Casimir bounds for Fe₁₅ as a 15-site fragment of the honeycomb lattice

All 15 sites are Fe³⁺ (s = 5/2). H = Σ J Sᵢ·Sⱼ over 15 bonds (model values, cm⁻¹):
J = 20 on 1–2, 1–5, 2–6, 3–7, 4–5, 5–8, 6–7, 7–9, 8–10, 9–12, 10–13, 11–12, 11–14, 13–14, 14–15
Bound E₀, the lowest of its 4.7×10¹¹ energies, by splitting H into solvable pieces.

Bounds are rounded outwards (lower ones down, upper ones up). Gaps, the slack and its shares come from the printed numbers.

If H is a sum of pieces, E₀ is at least the sum of their lowest eigenvalues. S(A) sums the spins on the sites A, so S(A)² = Σ s(s+1) + 2Σ Sᵢ·Sⱼ. Two such spins of sizes a and b, coupled to c (written a ⊗ b → c), have S(A)·S(B) = [c(c+1) − a(a+1) − b(b+1)]/2. Images are under the 6 symmetries generated by (1 6)(3 4)(5 7)(8 9)(10 12)(11 13) and (1 8)(2 10)(3 15)(6 13)(7 14)(9 11).

Minimizing each bond, E₀ ≥ −15×20×(5/2)×(5/2 + 1) = −2625. That would need S₅·S(1,4,8) = −3×8.75 = −26.25, below its minimum −21.25.

A star is a site with some of its neighbours. A linear program shares the couplings among stars:
  20 S₅·S(1,4,8) ≥ −20×(5/2)×(15/2 + 1) = −425; likewise S₇·S(3,6,9) and S₁₄·S(11,13,15)
  20 S₂·S(1,6) ≥ −20×(5/2)×(5 + 1) = −300; likewise S₁₀·S(8,13) and S₁₂·S(9,11)
So E₀ ≥ −3×425 − 3×300 = −2175.

Any state's mean energy bounds E₀ from above. A collinear state with 2, 5, 7, 10, 12, 14 down satisfies every bond and gives −15×125 = −1875. In a coupled state Sᵢ acts as gᵢS(A) (projection theorem), with g = 1 at first. Joining A to B adds the energy K times the product S(A)·S(B), where K = Σ J gᵢgⱼ over the bonds between them:
  Align S(1,4,8) to 15/2: g = 1/3.
  Align S(2,10) to 5: g = 1/2.
  Align S(3,6,9) to 15/2: g = 1/3.
  Align S(11,13,15) to 15/2: g = 1/3.
  S(11,13,15) with S₁₄, 15/2 ⊗ 5/2 → 5: product (30 − 63.75 − 8.75)/2 = −21.25, K = 3×20×(1/3) = 20, energy −425; g scales by (63.75 − 21.25)/30 = 17/12 and −5/12.
  S(3,6,9) with S₇, 15/2 ⊗ 5/2 → 5: product (30 − 63.75 − 8.75)/2 = −21.25, K = 3×20×(1/3) = 20, energy −425; g scales by (63.75 − 21.25)/30 = 17/12 and −5/12.
  S(3,6,7,9) with S(11,13,14,15), 5 ⊗ 5 → 10: product (110 − 30 − 30)/2 = 25, K = 0, energy 0; g scales by 1/2 and 1/2.
  S(3,6,7,9,11,13,14,15) with S₁₂, 10 ⊗ 5/2 → 15/2: product (63.75 − 110 − 8.75)/2 = −27.5, K = 2×20×(17/72) = 85/9, energy −4675/18; g scales by (110 − 27.5)/63.75 = 22/17 and −5/17.
  S(1,4,8) with S₅, 15/2 ⊗ 5/2 → 5: product (30 − 63.75 − 8.75)/2 = −21.25, K = 3×20×(1/3) = 20, energy −425; g scales by (63.75 − 21.25)/30 = 17/12 and −5/12.
  S(1,4,5,8) with S(3,6,7,9,11…15), 5 ⊗ 15/2 → 25/2: product (168.75 − 30 − 63.75)/2 = 37.5, K = 0, energy 0; g scales by (30 + 37.5)/168.75 = 2/5 and 3/5.
  S(1,3…9,11…15) with S(2,10), 25/2 ⊗ 5 → 15/2: product (63.75 − 168.75 − 30)/2 = −67.5, K = 2×20×(17/90)×(1/2) + 2×20×(11/60)×(1/2) = 67/9, energy −502.5.
So E₀ ≤ −3×425 − 4675/18 − 502.5 = −18335/9, with S = 15/2.

method | certified E₀ | relative gap to −2117.0
15 bonds | ≥ −2625.0 | 24%
+ 21 stars | ≥ −2175.0 | 2.7%
+ mixtures of S(A)², S(B)², S(A)·S(B) on pairs, ≤ 6 connected sites, stars or bicliques (0.2 s) | ≥ −2175.0 | 2.7%
SDP, ⟨O†O⟩ ≥ 0 for O linear in the spins (22 moments, <0.1 s) | ≥ −2625.1 | 24%
SDP, O quadratic (996 moments, 3 s) | ≥ −2121.9 | 0.23%
collinear | ≤ −1875.0 | 11%
coupled | ≤ −2037.2 | 3.8%
matrix-product state (80 multiplets kept, S = 15/2, 7 s) | ≤ −2117.0 | 0

Uncertified ⟨Sᵢ·Sⱼ⟩, averaged over images, in the matrix-product state (coupled state in brackets): −7.25 (−6.35) on 1–2, −6.77 (−7.08) on 1–5, −7.25 (−7.08) on 3–7. The last split's slack, −2117 + 2175 = 58, divides among its pieces by how far their means in that state (from unrounded correlations) exceed their minima:
piece | mean | minimum | share with images
20 S₂·S(1,6) | −290.0 | −300 | 52%
20 S₅·S(1,4,8) | −415.66 | −425 | 48%